Order of two Bloch levels at Z in a tetragonal lattice with space group P4̄

A particle in the infinite continuum has H = −∇² + V, with

V = 0.1 C₁ + 0.05 C₂ + 0.05 C₃ − 0.05 C₄
C₁ = cos z
C₂ = cos x + cos y
C₃ = cos x sin z − cos y sin z
C₄ = sin x sin y sin 2z

The coordinates are the phases bᵢ·r of the cell's reciprocal basis, so ∇² = ∂x² + ∂y² + 0.25∂z², with energies in units of ħ²b₁²/2m. Reciprocal vectors G = (h, j, l) have integer entries, and |G|² = h² + j² + 0.25l².

At Bloch vector k = (0, 0, 1/2), sector A is odd under (x, y, z) → (−y, x, −z). Sector B is even under (−y, x, −z). Bound their lowest levels, E_A and E_B, and Δ = E_B − E_A.

Bounds are rounded outwards (lower ones down, upper ones up). Percentages, and bounds on Δ for this V, come from the printed numbers.

Term by term V ≥ −(0.1×1 + 0.05×2 + 0.05×2 + 0.05×1) = −0.35, and subdividing the cell proves V ≥ v = −0.201.

Sector A has symmetrized waves of kinetic energy 0.0625, 0.5625, 1.0625, …, of which twelve are needed.

function | kinetic energy t | mean square
f₁ = sin(z/2) | 0.0625 | 1/2
f₂ = sin(3z/2) | 0.5625 | 1/2
f₃ = cos x cos(z/2) − cos y cos(z/2) | 1.0625 | 1/2
f₄ = cos x sin(z/2) + cos y sin(z/2) | 1.0625 | 1/2
f₅ = cos x cos(3z/2) − cos y cos(3z/2) | 1.5625 | 1/2
f₆ = cos x sin(3z/2) + cos y sin(3z/2) | 1.5625 | 1/2
f₇ = sin(5z/2) | 1.5625 | 1/2
f₈ = sin x sin y cos(z/2) | 2.0625 | 1/8
f₉ = sin x sin y cos(3z/2) | 2.5625 | 1/8
f₁₀ = cos x cos(5z/2) − cos y cos(5z/2) | 2.5625 | 1/2
f₁₁ = sin x sin y cos(5z/2) | 3.5625 | 1/8
f₁₂ = sin x sin y cos(7z/2) | 5.0625 | 1/8

C₁f₁ = −(1/2) f₁ + (1/2) f₂
C₂f₁ = f₄
C₃f₁ = (1/2) f₃ − (1/2) f₅
C₄f₁ = (1/2) f₉ − (1/2) f₁₁
Vf₁ = −0.05 f₁ + 0.05 f₂ + 0.025 f₃ + 0.05 f₄ − 0.025 f₅ − 0.025 f₉ + 0.025 f₁₁
C₁f₂ = (1/2) f₁ + (1/2) f₇
C₂f₂ = f₆
C₃f₂ = (1/2) f₃ − (1/2) f₁₀
C₄f₂ = (1/2) f₈ − (1/2) f₁₂
Vf₂ = 0.05 f₁ + 0.025 f₃ + 0.05 f₆ + 0.05 f₇ − 0.025 f₈ − 0.025 f₁₀ + 0.025 f₁₂

So f₁ has energy θ = 0.0625 − 0.05 = 0.0125, and squared couplings (after normalization) w₂ = 0.05² = 0.0025, w₃ = 0.025² = 0.000625, w₄ = 0.05² = 0.0025, w₅ = 0.025² = 0.000625, w₉ = 0.025²/4 = 1/6400 and w₁₁ = 0.025²/4 = 1/6400. Orthogonal to f₁ and f₂, H ≥ t + v ≥ 1.0625 − 0.201 = 0.8615. So E = 0.0038 is a lower bound if the Schur complement of H − E on f₁ and f₂ is nonnegative. Each other function lowers that by at most the product of its couplings over t + v − E, which leaves 1/2 × [[a, b], [b, c]], with
a = 0.0087 − 0.003125/0.8577 − 0.000625/1.3577 − (1/6400)/2.3577 − (1/6400)/3.3577 ≥ 0.00448
c = 0.5587 − 0.000625/0.8577 − 0.005/1.3577 − (1/6400)/1.8577 − 0.000625/2.3577 − (1/6400)/4.8577 ≥ 0.5539
|b| = |0.05 − 0.000625/0.8577| ≤ 0.04928
As a > 0 and ac ≥ b², E_A ≥ 0.0038. From above, f₁ + u f₂ has energy (0.0125 + 0.1 u + 0.5625 u²)/(1 + u²), and u = −0.09 gives E_A ≤ 0.0080.

Sector B starts at t = 0.0625, 0.5625, 1.0625, …, of which twelve are needed.

function | t | mean square
g₁ = cos(z/2) | 0.0625 | 1/2
g₂ = cos(3z/2) | 0.5625 | 1/2
g₃ = cos x cos(z/2) + cos y cos(z/2) | 1.0625 | 1/2
g₄ = cos x sin(z/2) − cos y sin(z/2) | 1.0625 | 1/2
g₅ = cos x cos(3z/2) + cos y cos(3z/2) | 1.5625 | 1/2
g₆ = cos x sin(3z/2) − cos y sin(3z/2) | 1.5625 | 1/2
g₇ = cos(5z/2) | 1.5625 | 1/2
g₈ = sin x sin y sin(z/2) | 2.0625 | 1/8
g₉ = sin x sin y sin(3z/2) | 2.5625 | 1/8
g₁₀ = cos x sin(5z/2) − cos y sin(5z/2) | 2.5625 | 1/2
g₁₁ = sin x sin y sin(5z/2) | 3.5625 | 1/8
g₁₂ = sin x sin y sin(7z/2) | 5.0625 | 1/8

C₁g₁ = (1/2) g₁ + (1/2) g₂
C₂g₁ = g₃
C₃g₁ = (1/2) g₄ + (1/2) g₆
C₄g₁ = (1/2) g₉ + (1/2) g₁₁
Vg₁ = 0.05 g₁ + 0.05 g₂ + 0.05 g₃ + 0.025 g₄ + 0.025 g₆ − 0.025 g₉ − 0.025 g₁₁
C₁g₂ = (1/2) g₁ + (1/2) g₇
C₂g₂ = g₅
C₃g₂ = −(1/2) g₄ + (1/2) g₁₀
C₄g₂ = (1/2) g₈ + (1/2) g₁₂
Vg₂ = 0.05 g₁ − 0.025 g₄ + 0.05 g₅ + 0.05 g₇ − 0.025 g₈ + 0.025 g₁₀ − 0.025 g₁₂

Here θ = 0.0625 + 0.05 = 0.1125, and w₂ = 0.05² = 0.0025, w₃ = 0.05² = 0.0025, w₄ = 0.025² = 0.000625, w₆ = 0.025² = 0.000625, w₉ = 0.025²/4 = 1/6400 and w₁₁ = 0.025²/4 = 1/6400. Keeping g₁ and g₂, with E = 0.102 below 1.0625 − 0.201:
a = 0.0105 − 0.003125/0.7595 − 0.000625/1.2595 − (1/6400)/2.2595 − (1/6400)/3.2595 ≥ 0.00577
c = 0.4605 − 0.000625/0.7595 − 0.005/1.2595 − (1/6400)/1.7595 − 0.000625/2.2595 − (1/6400)/4.7595 ≥ 0.4553
|b| = |0.05 + 0.000625/0.7595| ≤ 0.05083
As a > 0 and ac ≥ b², E_B ≥ 0.102. From above, g₁ + u g₂ has energy (0.1125 + 0.1 u + 0.5625 u²)/(1 + u²), and u = −0.11 gives E_B ≤ 0.1071.

So far 0.094 ≤ Δ ≤ 0.1033, which already puts A lower. Now let P project on a sector's n functions of least kinetic energy, listed above or not. Ritz's upper bound ignores the rest. Schur's lower bound keeps the couplings to them, but lowers V to −0.201 among them. Aronszajn's lowers W = V + 0.201 ≥ 0 to WP(PWP)⁻¹PW, and also bounds the second level, which Temple's inequality needs.

sector | n | Ritz (upper) | Schur | Aronszajn | Temple | (upper − best lower)/splitting | time
A | 1 | 0.013 | 0.001 | 0.002 | −0.006 | 11% | 5 ms
A | 4 | 0.00507 | 0.00440 | 0.00441 | 0.00314 | 0.67% | 5 ms
A | 9 | 0.00460 | 0.00447 | 0.00447 | 0.00400 | 0.13% | 6 ms
A | 20 | 0.00448130 | 0.00448052 | 0.00448052 | 0.00447450 | 0.00079% | 6 ms
B | 1 | 0.113 | 0.098 | 0.099 | 0.087 | 14% | 5 ms
B | 4 | 0.10373 | 0.10309 | 0.10310 | 0.10161 | 0.64% | 5 ms
B | 9 | 0.10329 | 0.10316 | 0.10316 | 0.10256 | 0.13% | 5 ms
B | 20 | 0.10317725 | 0.10317624 | 0.10317624 | 0.10316676 | 0.0010% | 7 ms

Hence 0.09869494 ≤ Δ ≤ 0.09869673, and A is lower. Among all the levels at this k (uncertified), E_A is band 1 and E_B is band 2.

First-order perturbation theory gives Δ = 0.1. Second order gives 0.0125 − 0.0025/0.5 − 0.003125/1 − 0.000625/1.5 − (1/6400)/2.5 − (1/6400)/3.5 ≈ 0.00385 for A, which is provably too low, by about 0.64% of |Δ|. For B it gives 0.1125 − 0.0025/0.5 − 0.003125/1 − 0.000625/1.5 − (1/6400)/2.5 − (1/6400)/3.5 ≈ 0.10385, which is provably too high, by about 0.68% of |Δ|.

With λV in place of V, second order predicts Δ ≈ 0.1 λ.

λ | predicted | certified Δ
−1 | −0.100 | [−0.0987, −0.0986]
0.25 | 0.0250 | [0.0249, 0.0250]
0.5 | 0.0500 | [0.0498, 0.0499]
1 | 0.100 | [0.0986, 0.0987]
2 | 0.200 | [0.189, 0.190]
4 | 0.400 | [0.332, 0.333]